First hole band in a continuum model of twisted bilayer WSe₂ at 2.5°

Take a moiré period of 7.6 nm and a mass of 0.43 mₑ, rounded so that a wave p = (h, j), in reciprocal vectors 60° apart, costs 81|p|² = 81(h² + hj + j²) meV. Summing over g = (1, 0), (−1, 1), (0, −1), and with illustrative couplings, one valley's holes see −10 Σ cos(g·r + 90°) in layer 1 and −10 Σ cos(g·r − 90°) in layer 2. Tunnelling out of layer 2 multiplies by −9 Σ exp(iq·r), over q = (−1/3, −1/3), (2/3, −1/3), (−1/3, 2/3). Bloch vector k has p = k + G + K in layer 1 and k + G − K in layer 2, with K = (1/3, 1/3). G is any reciprocal vector. With bands E₁(k) ≤ E₂(k) ≤ …, bound the first one's width W and the gap Δ = min E₂ − max E₁, and test whether the band is topological.

Bounds not marked as approximate are rounded outwards (lower ones down, upper ones up), scaled squared distances up and margins down. Percentages and bounds on W and Δ come from the printed numbers.

The potential is at least −26 and the tunnelling at most 27 in norm, so H ≥ 81|p|² − 53. Using that on the waves beyond a cutoff, in the Schur complement, gives a lower matrix to set against Ritz's. At Γ and ±K, combine each wave with its turns by 120°, which takes (1, 0) to (−1, 1), and by 240°, weighted by 1, ωᵐ and ω²ᵐ, with ω = exp(2πi/3). H conserves this rotation index m, and the waves with |p|² ≤ 1/3 give these small matrices:

k | m | layer: diagonal entry | size of coupling | lowest level ≤ | with more waves
Γ | 0 | 1: 27 − 10 cos 90° = 27; 2: 27 − 10 cos 90° = 27 | 18 | 9.0 | [7.9, 8.0]
Γ | 1 | 1: 27 − 10 cos 210° ≈ 35.66; 2: 27 − 10 cos 210° ≈ 35.66 | 9 | 26.7 | [22.7, 22.8]
Γ | 2 | 1: 27 − 10 cos 330° ≈ 18.34; 2: 27 − 10 cos 330° ≈ 18.34 | 9 | 9.4 | [9.0, 9.1]
K | 0 | 1: 27 − 10 cos 90° = 27; 2: 0 | 9√3 | −7.1 | [−8.8, −8.7]
K | 1 | 1: 27 − 10 cos 330° ≈ 18.34 | – | 18.4 | [15.1, 15.2]
K | 2 | 1: 27 − 10 cos 210° ≈ 35.66 | – | 35.7 | [30.4, 30.5]

Inversion with the layers swapped gives −K the levels of K, with the same m. In the whole zone |k| ≤ 1/√3, and one lower matrix serves for all levels below 17 if the omitted waves lie higher:

waves | omitted waves at least | upper − lower for E₁ and E₂ at the corners
24 | 81(√(13/3) − 1/√3)² − 53 ≈ 130 | up to about 0.16
42 | 81(√(19/3) − 1/√3)² − 53 ≈ 252 | up to about 0.0014

The symmetry k → −k, the rotations and a mirror with complex conjugation leave 1/12 of the zone, a triangle with corners Γ = (0, 0), M = (1/2, 0) and K = (1/3, 1/3). Cut it into cells, and let μ ≤ E₁ be the lower matrix's least eigenvalue. For any point c, μ − 81|k − c|² is concave in k, so its least value at the corners bounds the whole cell. With rounded entries, four triangles give E₁ ≥ −9.1:

corners | μ there | c | 81 × squared distance to c | least difference
Γ, M, (1/6, 1/6) | 7.9, −6.7, −4.0 | (0.4, 0.05) | 14.8, 0.7, 3.4 | −7.4
(1/6, 1/6), (1/3, 1/12), K | −4.0, −6.0, −8.8 | (0.33, 0.28) | 4.8, 3.1, 0.3 | −9.1
(1/3, 1/12), (5/12, 1/6), K | −6.0, −7.8, −8.8 | (0.33, 0.28) | 3.1, 0.9, 0.3 | −9.1
(1/3, 1/12), M, (5/12, 1/6) | −6.0, −6.7, −7.8 | (0.43, 0.14) | 1.5, 1.2, 0.1 | −7.9

From above, freeze each cell's lowest state at its centre. Its energy is convex in k, so the corners prove E₁ ≤ 9.6:

corners | frozen state's energy there
Γ, (1/4, 0), (1/12, 1/12) | 9.6, −1.5, 2.3
(1/12, 1/12), (1/4, 0), (1/6, 1/6) | 2.1, −1.3, −3.4
(1/6, 1/6), M, K | −3.3, −4.3, −7.6
(1/4, 0), M, (1/6, 1/6) | −1.9, −5.9, −2.4

E₂ is bounded from below like E₁, after adding to the lower matrix a large multiple of the projector on the centre's lowest state, which has rank one. Conversely, E₁ ≤ −8.717 at K, E₁ ≥ 7.965 at Γ and E₂ ≤ 8.152 at M, so Δ ≤ 0.187 and W ≥ 16.682. The slack is the distance to that, as a share of it. Now bisect the worst cell repeatedly, each half keeping its parent's bound if that is better. Here the corner values and distances aren't rounded.

triangles, at most | min E₁ ≥ | max E₁ ≤ | min E₂ ≥ | W ≤ | slack | time
4 | −9.0 | 9.6 | 6.6 | 18.6 | 11% | 93 ms
16 | −8.721 | 7.975 | 8.134 | 16.696 | 0.084% | 0.4 s

So 16.682 ≤ W ≤ 16.696 and 0.159 ≤ Δ ≤ 0.187 meV. The band is isolated, with Δ/W ≥ 0.0095, and has m = 0, 0 and 0 at Γ, K and −K. Up to sign, their sum is the Chern number modulo 3, so that is a multiple of 3, perhaps zero.

As the tunnelling varies from its 9 meV, these are the lowest state's m and the least margin by which it lies below the next:

tunnelling | Γ | K | −K
2 | 2, by 3.1 | 0, by 19 | 0, by 19
5 | 2, by 3.5 | 0, by 20 | 0, by 20
12 | 0, by 4.5 | 0, by 26 | 0, by 26
30 | 0, by 23 | 0, by 43 | 0, by 43

So bands 1 and 2 touch at Γ between 5 and 12.